Kerr modes with pair hopping on a square with a triangular roof

The a are boson annihilation operators, with no limit on the numbers n = a†a. Enclose the lowest eigenvalue E₀ of
  (a) H = −2a₁†a₁ − 2a₂†a₂ + a₃†a₃ + a₄†a₄ − 2a₅†a₅ + 6a₁†²a₁² + 6a₂†²a₂² + 4a₃†²a₃² + 4a₄†²a₄² + 5a₅†²a₅² − (2a₁² + 2a₂² + 8a₃² + 8a₄² + 2a₅² + a₂†²a₁² + a₄†²a₁² + a₅†²a₁² + a₃†²a₂² + a₅†²a₂² + a₄†²a₃² + h.c.)
  (b) H = a₁†a₁ + a₂†a₂ − 2a₃†a₃ − 2a₄†a₄ − 2a₅†a₅ + 8a₁†²a₁² + 8a₂†²a₂² + 7a₃†²a₃² + 7a₄†²a₄² + 7a₅†²a₅² − (8a₁² + 8a₂² + 12a₃² + 12a₄² + 2a₅² + a₂†²a₁² + a₄†²a₁² + a₅†²a₁² + a₃†²a₂² + a₅†²a₂² + 2a₄†²a₃² + h.c.)
  (c) H = −4a₁†a₁ − 4a₂†a₂ − 4a₃†a₃ − 4a₄†a₄ − 4a₅†a₅ + 4a₁†²a₁² + 4a₂†²a₂² + 4a₃†²a₃² + 4a₄†²a₄² + 5a₅†²a₅² − (2a₁² + 2a₂² + 6a₃² + 6a₄² + 6a₅² + a₂†²a₁² + a₄†²a₁² + a₅†²a₁² + a₃†²a₂² + a₅†²a₂² + a₄†²a₃² + h.c.)

Bounds are rounded outwards (lower ones down, upper ones up). Percentages come from the rounded numbers as printed.

(a) With |A|² = A†A, put each term that changes the n's into a square:
  |a₁² − a₂²|² = a₁†²a₁² + a₂†²a₂² − (a₂†²a₁² + h.c.)
  (1/2)|2a₁² − a₄²|² = 2a₁†²a₁² + (1/2)a₄†²a₄² − (a₄†²a₁² + h.c.)
  |a₁² − a₅²|² = a₁†²a₁² + a₅†²a₅² − (a₅†²a₁² + h.c.)
  (1/2)|2a₂² − a₃²|² = 2a₂†²a₂² + (1/2)a₃†²a₃² − (a₃†²a₂² + h.c.)
  |a₂² − a₅²|² = a₂†²a₂² + a₅†²a₅² − (a₅†²a₂² + h.c.)
  |a₃² − a₄²|² = a₃†²a₃² + a₄†²a₄² − (a₄†²a₃² + h.c.)
  (1/3)|−3 + 2a₁²|² = 3 + (4/3)a₁†²a₁² − (2a₁² + h.c.)
  (1/3)|−3 + 2a₂²|² = 3 + (4/3)a₂†²a₂² − (2a₂² + h.c.)
  (4/15)|−10 + 3a₃²|² = 80/3 + (12/5)a₃†²a₃² − (8a₃² + h.c.)
  (4/15)|−10 + 3a₄²|² = 80/3 + (12/5)a₄†²a₄² − (8a₄² + h.c.)
  2|−1 + a₅²|² = 2 + 2a₅†²a₅² − (2a₅² + h.c.)
Since a†²a² = n(n − 1), what is left is −184/3 and a function of each whole number n:
  (2/3)n₁(n₁ − 1) − 2n₁ ≥ −8/3, at n₁ = 2
  (2/3)n₂(n₂ − 1) − 2n₂ ≥ −8/3, at n₂ = 2
  (1/10)n₃(n₃ − 1) + n₃ ≥ 0, at n₃ = 0
  (1/10)n₄(n₄ − 1) + n₄ ≥ 0, at n₄ = 0
  n₅(n₅ − 1) − 2n₅ ≥ −2, at n₅ = 1
The squares are nonnegative, so adding all this gives E₀ ≥ −206/3 ≥ −68.6667.

For an upper bound, take coherent states with α = (1.2, 1.2, 1.8, 1.8, 1), which replace each a and a† by its α. Then ⟨H⟩ = −2·1.44 − 2·1.44 + 3.24 + 3.24 − 2 + 6·2.0736 + 6·2.0736 + 4·10.4976 + 4·10.4976 + 5 − 4·1.44 − 4·1.44 − 16·3.24 − 16·3.24 − 4 − 2·2.0736 − 2·4.6656 − 2·1.44 − 2·4.6656 − 2·1.44 − 2·10.4976 = −56.1808.

Hence −68.6667 ≤ E₀ ≤ −56.1808, a gap of 22% of the trial energy's depth below the vacuum (at 0).

(b) Take
  |a₁² − a₂²|² = a₁†²a₁² + a₂†²a₂² − (a₂†²a₁² + h.c.)
  (1/6)|3a₁² − 2a₄²|² = (3/2)a₁†²a₁² + (2/3)a₄†²a₄² − (a₄†²a₁² + h.c.)
  (1/6)|2a₁² − 3a₅²|² = (2/3)a₁†²a₁² + (3/2)a₅†²a₅² − (a₅†²a₁² + h.c.)
  (1/6)|3a₂² − 2a₃²|² = (3/2)a₂†²a₂² + (2/3)a₃†²a₃² − (a₃†²a₂² + h.c.)
  (1/2)|a₂² − 2a₅²|² = (1/2)a₂†²a₂² + 2a₅†²a₅² − (a₅†²a₂² + h.c.)
  2|a₃² − a₄²|² = 2a₃†²a₃² + 2a₄†²a₄² − (2a₄†²a₃² + h.c.)
  (8/15)|−5 + 3a₁²|² = 40/3 + (24/5)a₁†²a₁² − (8a₁² + h.c.)
  (8/15)|−5 + 3a₂²|² = 40/3 + (24/5)a₂†²a₂² − (8a₂² + h.c.)
  4|−3 + a₃²|² = 36 + 4a₃†²a₃² − (12a₃² + h.c.)
  4|−3 + a₄²|² = 36 + 4a₄†²a₄² − (12a₄² + h.c.)
  (1/10)|−4 + 5a₅²|² = 8/5 + (5/2)a₅†²a₅² − (2a₅² + h.c.)
What is left is −1504/15 and
  (1/30)n₁(n₁ − 1) + n₁ ≥ 0, at n₁ = 0
  (1/5)n₂(n₂ − 1) + n₂ ≥ 0, at n₂ = 0
  (1/3)n₃(n₃ − 1) − 2n₃ ≥ −4, at n₃ = 3
  (1/3)n₄(n₄ − 1) − 2n₄ ≥ −4, at n₄ = 3
  n₅(n₅ − 1) − 2n₅ ≥ −2, at n₅ = 1
So E₀ ≥ −1654/15 ≥ −110.2667.

For an upper bound, take coherent states with α = (1.2, 1.2, 1.8, 1.8, 1). Then ⟨H⟩ = 1.44 + 1.44 − 2·3.24 − 2·3.24 − 2 + 8·2.0736 + 8·2.0736 + 7·10.4976 + 7·10.4976 + 7 − 16·1.44 − 16·1.44 − 24·3.24 − 24·3.24 − 4 − 2·2.0736 − 2·4.6656 − 2·1.44 − 2·4.6656 − 2·1.44 − 4·10.4976 = −101.096.

Hence −110.2667 ≤ E₀ ≤ −101.096, a gap of 9.1% of the trial energy's depth below the vacuum (at 0).

(c) Take
  |a₁² − a₂²|² = a₁†²a₁² + a₂†²a₂² − (a₂†²a₁² + h.c.)
  |a₁² − a₄²|² = a₁†²a₁² + a₄†²a₄² − (a₄†²a₁² + h.c.)
  (1/20)|4a₁² − 5a₅²|² = (4/5)a₁†²a₁² + (5/4)a₅†²a₅² − (a₅†²a₁² + h.c.)
  |a₂² − a₃²|² = a₂†²a₂² + a₃†²a₃² − (a₃†²a₂² + h.c.)
  (1/20)|4a₂² − 5a₅²|² = (4/5)a₂†²a₂² + (5/4)a₅†²a₅² − (a₅†²a₂² + h.c.)
  |a₃² − a₄²|² = a₃†²a₃² + a₄†²a₄² − (a₄†²a₃² + h.c.)
  (2/3)|−3 + a₁²|² = 6 + (2/3)a₁†²a₁² − (2a₁² + h.c.)
  (2/3)|−3 + a₂²|² = 6 + (2/3)a₂†²a₂² − (2a₂² + h.c.)
  (3/2)|−4 + a₃²|² = 24 + (3/2)a₃†²a₃² − (6a₃² + h.c.)
  (3/2)|−4 + a₄²|² = 24 + (3/2)a₄†²a₄² − (6a₄² + h.c.)
  2|−3 + a₅²|² = 18 + 2a₅†²a₅² − (6a₅² + h.c.)
What is left is −78 and
  (8/15)n₁(n₁ − 1) − 4n₁ ≥ −48/5, at n₁ = 4
  (8/15)n₂(n₂ − 1) − 4n₂ ≥ −48/5, at n₂ = 4
  (1/2)n₃(n₃ − 1) − 4n₃ ≥ −10, at n₃ = 4
  (1/2)n₄(n₄ − 1) − 4n₄ ≥ −10, at n₄ = 4
  (1/2)n₅(n₅ − 1) − 4n₅ ≥ −10, at n₅ = 4
So E₀ ≥ −636/5 = −127.2.

For an upper bound, take coherent states with α = (2, 2, 2, 2, 1.8). Then ⟨H⟩ = −4·4 − 4·4 − 4·4 − 4·4 − 4·3.24 + 4·16 + 4·16 + 4·16 + 4·16 + 5·10.4976 − 4·4 − 4·4 − 12·4 − 12·4 − 12·3.24 − 2·16 − 2·16 − 2·12.96 − 2·16 − 2·12.96 − 2·16 = −115.192.

Hence −127.2 ≤ E₀ ≤ −115.192, a gap of 10% of the trial energy's depth below the vacuum (at 0).